A polyomino of 13 squares in the magnetic field B = 1.2

· · · · ■
■ ■ ■ ■ ■
■ ■ ■ ■ ·
■ ■ ■ · ·

These unit squares have the origin at the picture's lower left corner. Bound the lowest eigenvalue λ₁ of the continuum (−i∇ − A)², with curl A = B and hard walls.

Bounds, including that on |A|, are rounded outwards (lower ones down, upper ones up). Percentages come from the printed bounds.

The flux is 1.2×13/2π = 2.48 quanta. Take A = B(0.1x − 0.6y + 0.9, 0.4x − 0.1y − 0.7).

hull corner | A/B | squared
(0, 3) | (−0.9, −1) | 1.81
(0, 0) | (0.9, −0.7) | 1.3
(3, 0) | (1.2, 0.5) | 1.69
(5, 2) | (0.2, 1.1) | 1.25
(5, 4) | (−1, 0.9) | 1.81
(4, 4) | (−1.1, 0.5) | 1.46

So |A| ≤ 1.35B, and by the triangle inequality no √λₙ moves faster than 1.35 per unit of B. If the bound so carried for level n exceeds Ritz value n − 1, Lehmann–Goerisch restores tight lower bounds below n. Each step thus spends at least one level. At B = 0, where Lehmann–Goerisch starts the chain from Liu's bound on a higher level, 1.9419 ≤ λ₁ ≤ 1.9421. Each row carries one bound to the next field, checks it against the Ritz value below it, and encloses λ₁ there.

at the old B | new B | carried bound | Ritz | λ₁
λ₁₇ ≥ 21.40 | 0.06 | (√21.40 − 0.081)² ≥ 20.65 | λ₁₆ ≤ 20.53 | 1.942 to 1.943
λ₁₆ ≥ 20.38 | 0.11 | (√20.38 − 0.0675)² ≥ 19.77 | λ₁₅ ≤ 19.69 | 1.943 to 1.945
λ₁₅ ≥ 19.66 | 0.19 | (√19.66 − 0.108)² ≥ 18.71 | λ₁₄ ≤ 18.56 | 1.947 to 1.948
λ₁₄ ≥ 18.49 | 0.24 | (√18.49 − 0.0675)² ≥ 17.91 | λ₁₃ ≤ 17.75 | 1.951 to 1.952
λ₁₃ ≥ 17.70 | 0.31 | (√17.70 − 0.0945)² ≥ 16.91 | λ₁₂ ≤ 16.75 | 1.957 to 1.958
λ₁₂ ≥ 16.69 | 0.47 | (√16.69 − 0.216)² ≥ 14.97 | λ₁₁ ≤ 14.86 | 1.977 to 1.978
λ₁₁ ≥ 14.81 | 0.56 | (√14.81 − 0.1215)² ≥ 13.88 | λ₁₀ ≤ 13.76 | 1.992 to 1.993
λ₁₀ ≥ 13.74 | 0.68 | (√13.74 − 0.162)² ≥ 12.56 | λ₉ ≤ 12.43 | 2.016 to 2.017
λ₉ ≥ 12.39 | 0.78 | (√12.39 − 0.135)² ≥ 11.45 | λ₈ ≤ 11.37 | 2.039 to 2.040
λ₈ ≥ 11.33 | 0.83 | (√11.33 − 0.0675)² ≥ 10.88 | λ₇ ≤ 10.76 | 2.052 to 2.053
λ₇ ≥ 10.70 | 0.94 | (√10.70 − 0.1485)² ≥ 9.750 | λ₆ ≤ 9.638 | 2.083 to 2.084
λ₆ ≥ 9.542 | 1.12 | (√9.542 − 0.243)² ≥ 8.099 | λ₅ ≤ 8.010 | 2.142 to 2.143
λ₅ ≥ 7.959 | 1.2 | (√7.959 − 0.108)² ≥ 7.361 | λ₄ ≤ 6.835 | 2.17125 to 2.17136

After 13 steps with 1476 quintic functions (3.6 s), 2.17125 ≤ λ₁ ≤ 2.17136, a width of 0.048% of the magnetic shift, which is about 2.17136 − 1.9419 = 0.22946. Also 3.779 ≤ λ₂ ≤ 3.781 and 5.572 ≤ λ₃ ≤ 5.574. The Landau bound λ₁ ≥ B reaches 55% of λ₁, and the diamagnetic bound, which is the field-free 1.9419, reaches 89%. Uncertified, the field-free state has the position covariance C ≈ [0.442, 0.054; 0.054, 0.289], so its shift B² det C/tr C ≈ 0.246 in the best linear gauge is 1.07 times the true one.